Bounds on the strength of the ¹A₁ → ¹B₂ line of benzo[c]thiophene

Benzo[c]thiophene, C₈H₆S, has the SMILES c1ccc2cscc2c1, whose order numbers its heavy atoms. It is held planar, with these (y, z) in Å and their images under y → −y: C1 (0.72, −1.86), C3 (−1.43, −0.69), C4 (−0.73, 0.56), C5 (−1.23, 1.85), S6 (0, 2.99). Hydrogens lie on the outer bisectors, with C–H = 1.09 Å. Ĥ is the Coulomb Hamiltonian of 8 of its 10 valence π electrons (62 electrons in all are frozen) in 8 orbitals: π₂² π₃² π₄² π₅² of Hartree–Fock (RHF) in 6-31G, and the 4 virtual π combinations closest to the STO-3G space. Its rounded integrals define a finite-basis problem, not the continuum one. Energies are in mEh, with totals counted from E(RHF) = −703.758 Eh. The Fock levels are π₂ −460 (27% on S6), π₃ −389 (18% each on C3 and C9), π₄ −330 (34% on S6), π₅ −273 (24% each on C5 and C7), π₆ 142 (19% each on C5 and C7), π₇ 272 (23% each on C1 and C2), π₈ 289 (19% each on C3 and C9) and π₉ 464 (19% each on C4 and C8). Percentages are uncertified weights of orbitals on atoms and, below, of vectors in excitations i → a of the RHF determinant (only the largest are listed). The active orbitals are then relaxed to minimize the mean energy of the two states below (CASSCF), and keep their names.

ψ₀ is the lowest of 900 ¹A₁ states and ψ₁ the lowest of 864 ¹B₂ states (in C₂v), ω above it. Bound T = |⟨ψ₁|Σy|ψ₀⟩|, with the sum over electrons, in bohr, and this component's oscillator strength f = ⅔ωT² (ω in Eh), given sharp floors under the next level of each symmetry. The trial pairs φ₀, φ₁ start from the determinant with RHF's occupations and its best combination of single excitations (rank 0/1), and are improved by configuration interaction up to the given excitation ranks. Bounds are rounded outwards. Widths are taken from the printed bounds; other table entries, intermediate steps and diagnostics use unrounded values.

As an exception, the bounds on f come from the printed ones on T and ω. The sines s₀ and s₁ and the margin e are rounded up, and the percentage after “at least” down.

ψ₁ is 78% π₅ → π₆. The second levels, rounded down and proved by untimed Cholesky factorizations, are β = 106 for ¹A₁ (40% π₄ → π₆) and 156 for ¹B₂ (35% π₃ → π₆). Filling the highest eigenvalues of y in these orbitals, 2.7, 2.07, 1.42 and 0.76, with 8 electrons gives ‖Σy‖ ≤ 14.0.

A trial state with mean energy E and spread σ is within an angle tan θ ≤ σ/(β − E) of its target; call the resulting sines s₀ and s₁. Let t = |⟨φ₁|Σy|φ₀⟩|, and let Δ_j = √(‖Σy φ_j‖² − t²) be the size of whatever else the operator makes of φ_j. Splitting each ψ along and across its φ, Cauchy–Schwarz puts T within e = s₁Δ₀ + s₀Δ₁ + s₀s₁‖Σy‖ of t cos θ₀ cos θ₁.

At rank 5/6, tan θ₀ ≤ 15.74/(106 + 84.02) and tan θ₁ ≤ 1.658/(156 − 130.85), so s₀ = 0.0826 and s₁ = 0.0658. There t = 1.175, Δ₀ = 2.18 (46% π₃ → π₈ and 29% π₄ → π₇) and Δ₁ = 3.15 (28% π₅² → π₆² and 15% π₃ π₅ → π₆ π₈). So e = 0.0658×2.18 + 0.0826×3.15 + 0.0826×0.0658×14.0 ≈ 0.480, and T lies between 0.9944×1.175 − e and 1.175 + e, in [0.68, 1.66]. Temple's corrections σ²/(β − E) are 1.30 and 0.109, which put ω in [214.7, 216.2] about E₁ − E₀ = 214.87.
trial pair | dimensions | ms | t | Δ₀ | Δ₁ | s₀ | s₁ | T | ω | f
rank 0/1 | 1/8 | 0.3 | 1.750 | 2.58 | 3.58 | no bound, as E > β | – | – | – | –
rank 2/3 | 81/280 | 4 | 1.257 | 2.25 | 3.19 | 0.445 | 0.953 | [0, 11] | [7, 258] | [0, 21]
rank 3/4 | 289/584 | 23 | 1.224 | 2.24 | 3.13 | 0.416 | 0.775 | [0, 8.8] | [172, 248] | [0, 13]
rank 4/5 | 611/792 | 68 | 1.176 | 2.18 | 3.15 | 0.0999 | 0.330 | [0, 2.7] | [211.7, 216.8] | [0, 1.1]
rank 5/6 | 819/856 | 410 | 1.175 | 2.18 | 3.15 | 0.0826 | 0.0658 | [0.68, 1.66] | [214.7, 216.2] | [0.06, 0.40]
rank 6/7 | 891/864 | 210 | 1.174 | 2.18 | 3.15 | 0.00863 | <10⁻⁷ | [1.146, 1.202] | [214.995, 215.010] | [0.188, 0.208]

At rank 5/6, 54% of e comes from the lower state's angle alone; the upper state is 25 below its β, and the lower one 190. At rank 6/7, where one trial state is all but exact, T's interval, of first order in the errors, is 4.8% of its middle wide, while ω's, of second order, is 0.0070%. This space has no diffuse or outer correlating orbitals, so the real line can lie far from the model's. The starting pair gives f = 0.412, at least 98% too high.